Spin-1 Ising chain, with J₁, J₂, L, D and h

An infinite chain has spins S = 0 or ±1. The energy is the sum over i of w = J₁Sᵢ₋₁Sᵢ + J₂Sᵢ₋₂Sᵢ + LSᵢ₋₂Sᵢ₋₁²Sᵢ + DSᵢ² − hSᵢ. Bound the least energy per site, E₀, over all sequences, for (J₁, J₂, L, D, h) = (−4, 4, −2, 3, 1), (3, 3, −1, 2, 3) and (3, 3, −2, 2, 6).

A sequence is a walk v → v′ on 9 states, the last two symbols, and w(x) is the cost of appending x. For any function u, u(v′) − u(v) telescopes, so E₀ ≥ min [w + u(v′) − u(v)] over all steps. Any cycle's mean cost is an upper bound, and the best u reaches the minimum mean cycle.

For (−4, 4, −2, 3, 1), no step is cheaper than appending + to −+, so E₀ ≥ −4 − 4 + 2 + 3 − 1 = −4. Let fₖ(v) = min [w + fₖ₋₁(v′)], with f₀ = 0, be the least cost of k steps from v.

v | w(+) | w(0) | w(−) | f₁ | f₂ | f₃ | f₄
++ | 0 | 0 | 6 | 0 | 0 | 0 | −2
+0 | 6 | 0 | 0 | 0 | 0 | −2 | −4
+− | 8 | 0 | −2 | −2 | −2 | −4 | −6
0+ | −2 | 0 | 8 | −2 | −2 | −2 | −2
00 | 2 | 0 | 4 | 0 | 0 | 0 | 0
0− | 6 | 0 | 0 | 0 | −2 | −4 | −4
−+ | −4 | 0 | 10 | −4 | −4 | −4 | −4
−0 | −2 | 0 | 8 | −2 | −4 | −4 | −4
−− | 4 | 0 | 2 | 0 | −2 | −4 | −4

Cutting the walk into free pieces of k steps gives E₀ ≥ min fₖ/k = −4, −2, −4/3, −3/2. Karp's algorithm finds the cycle (++0−0), which gives E₀ ≤ −4/5, leaving gaps of 33%, 12%, 5.4%, 7.1%. Gaps are relative to the full range of the energy per site, from the minimum to the maximum mean cycle, 49/5. Take u = min [fₖ + (4/5)k] over k = 0 to 4. Then no excess Δ = w + u(v′) − u(v) + 4/5 is negative:

v | u | Δ(+) | Δ(0) | Δ(−)
++ | 0 | 4/5 | 0 | 4
+0 | −4/5 | 32/5 | 8/5 | 0
+− | −14/5 | 42/5 | 6/5 | 0
0+ | −6/5 | 0 | 6/5 | 36/5
00 | 0 | 8/5 | 4/5 | 16/5
0− | −8/5 | 26/5 | 0 | 4/5
−+ | −16/5 | 0 | 16/5 | 56/5
−0 | −12/5 | 0 | 16/5 | 48/5
−− | −8/5 | 16/5 | 0 | 14/5

Δ vanishes along −0 → 0+ → ++ → +0 → 0− → −0, which repeats (++0−0), so E₀ = (J₁ − 2J₂ + 3D − h)/5 = −4/5. No other cycle ties. A cheapest fault, …(++0−0) +++0−0 (++0−0)…, pays 4/5 on ++ → ++. Now vary h ≥ 0 alone. As E₀ is concave, certificates at the crossings and limits (not shown) prove the whole table.

a ground state | E₀ | range
(++0−−0) | −2/3 | 0 ≤ h ≤ 1/3
(++0−0) | (−3 − h)/5 | 1/3 ≤ h ≤ 2
(+) | 1 − h | h ≥ 2

For (3, 3, −1, 2, 3), no step is cheaper than appending + to −−, so E₀ ≥ −3 − 3 + 1 + 2 − 3 = −6.

v | w(+) | w(0) | w(−) | f₁ | f₂ | f₃ | f₄ | f₅ | f₆
++ | 4 | 0 | 0 | 0 | −2 | −4 | −4 | −4 | −6
+0 | 2 | 0 | 2 | 0 | −2 | −2 | −2 | −4 | −6
+− | −2 | 0 | 6 | −2 | −4 | −4 | −4 | −6 | −6
0+ | 2 | 0 | 2 | 0 | 0 | −2 | −2 | −2 | −4
00 | −1 | 0 | 5 | −1 | −1 | −1 | −3 | −3 | −3
0− | −4 | 0 | 8 | −4 | −4 | −4 | −6 | −8 | −8
−+ | 0 | 0 | 4 | 0 | 0 | −2 | −4 | −4 | −4
−0 | −4 | 0 | 8 | −4 | −4 | −4 | −6 | −6 | −6
−− | −6 | 0 | 10 | −6 | −6 | −6 | −8 | −10 | −10

So E₀ ≥ min fₖ/k = −6, −3, −2, −2, −2, −5/3. Karp's algorithm finds the cycle (++−0+0−), which gives E₀ ≤ −6/7, leaving gaps of 47%, 20%, 11%, 11%, 11%, 7.5%. Gaps are relative to the full range, 76/7. Take u = min [fₖ + (6/7)k] over k = 0 to 6. Then no excess Δ = w + u(v′) − u(v) + 6/7 is negative:

v | u | Δ(+) | Δ(0) | Δ(−)
++ | −10/7 | 34/7 | 10/7 | 0
+0 | −6/7 | 26/7 | 11/7 | 0
+− | −16/7 | 4/7 | 0 | 24/7
0+ | 0 | 10/7 | 0 | 4/7
00 | −1/7 | 0 | 6/7 | 16/7
0− | −26/7 | 0 | 10/7 | 48/7
−+ | −4/7 | 0 | 4/7 | 22/7
−0 | −22/7 | 0 | 27/7 | 58/7
−− | −40/7 | 0 | 24/7 | 76/7

Δ vanishes along 0− → −+ → ++ → +− → −0 → 0+ → +0 → 0−, which repeats (++−0+0−), so E₀ = (5D − J₁ − 4J₂ − 2L − h)/7 = −6/7. No other cycle ties. A cheapest fault, …(++−0+0−) +0− (++−0+0−)…, pays 4/7 on −+ → +0. Now vary h ≥ 0 alone.

a ground state | E₀ | range
(+0−) | −2/3 | 0 ≤ h ≤ 5/3
(++−0+0−) | (−3 − h)/7 | 5/3 ≤ h ≤ 4
(++−) | (1 − h)/3 | 4 ≤ h ≤ 17/2
(++00) | (7 − 2h)/4 | 17/2 ≤ h ≤ 19/2
(++0) | (10 − 2h)/3 | 19/2 ≤ h ≤ 11
(+) | 7 − h | h ≥ 11

For (3, 3, −2, 2, 6), no step is cheaper than appending + to −−, so E₀ ≥ −3 − 3 + 2 + 2 − 6 = −8.

v | w(+) | w(0) | w(−) | f₁ | f₂ | f₃ | f₄
++ | 0 | 0 | 4 | 0 | −2 | −4 | −5
+0 | −1 | 0 | 5 | −1 | −4 | −5 | −5
+− | −6 | 0 | 10 | −6 | −8 | −8 | −10
0+ | −1 | 0 | 5 | −1 | −1 | −4 | −5
00 | −4 | 0 | 8 | −4 | −5 | −5 | −8
0− | −7 | 0 | 11 | −7 | −9 | −9 | −11
−+ | −2 | 0 | 6 | −2 | −2 | −4 | −6
−0 | −7 | 0 | 11 | −7 | −8 | −8 | −11
−− | −8 | 0 | 12 | −8 | −10 | −10 | −12

So E₀ ≥ min fₖ/k = −8, −5, −10/3, −3. Karp's algorithm finds the cycle (++−), which gives E₀ ≤ −4/3, leaving gaps of 50%, 28%, 15%, 13%. Gaps are relative to the full range, 40/3. Take u = min [fₖ + (4/3)k] over k = 0 to 4. Then no excess Δ = w + u(v′) − u(v) + 4/3 is negative:

v | u | Δ(+) | Δ(0) | Δ(−)
++ | 0 | 4/3 | 0 | 0
+0 | −4/3 | 5/3 | 0 | 4/3
+− | −16/3 | 0 | 1 | 28/3
0+ | 0 | 1/3 | 0 | 1
00 | −8/3 | 0 | 4/3 | 17/3
0− | −19/3 | 0 | 2 | 34/3
−+ | −2/3 | 0 | 2/3 | 8/3
−0 | −17/3 | 0 | 13/3 | 35/3
−− | −22/3 | 0 | 3 | 40/3

Δ vanishes along +− → −+ → ++ → +−, which repeats (++−), so E₀ = (3D − J₁ − J₂ − L − h)/3 = −4/3. The only other such cycle, (+00), shares no state with it, so there is no residual entropy. Now vary J₂ alone.

a ground state | E₀ | range
(+) | J₂ − 3 | J₂ ≤ 5/3
(+00) | −4/3 | 5/3 ≤ J₂ ≤ 3
(++−) | (−1 − J₂)/3 | 3 ≤ J₂ ≤ 22/5
(++−0+0−) | (5 − 4J₂)/7 | 22/5 ≤ J₂ ≤ 23/3
(++−−) | 4 − J₂ | J₂ ≥ 23/3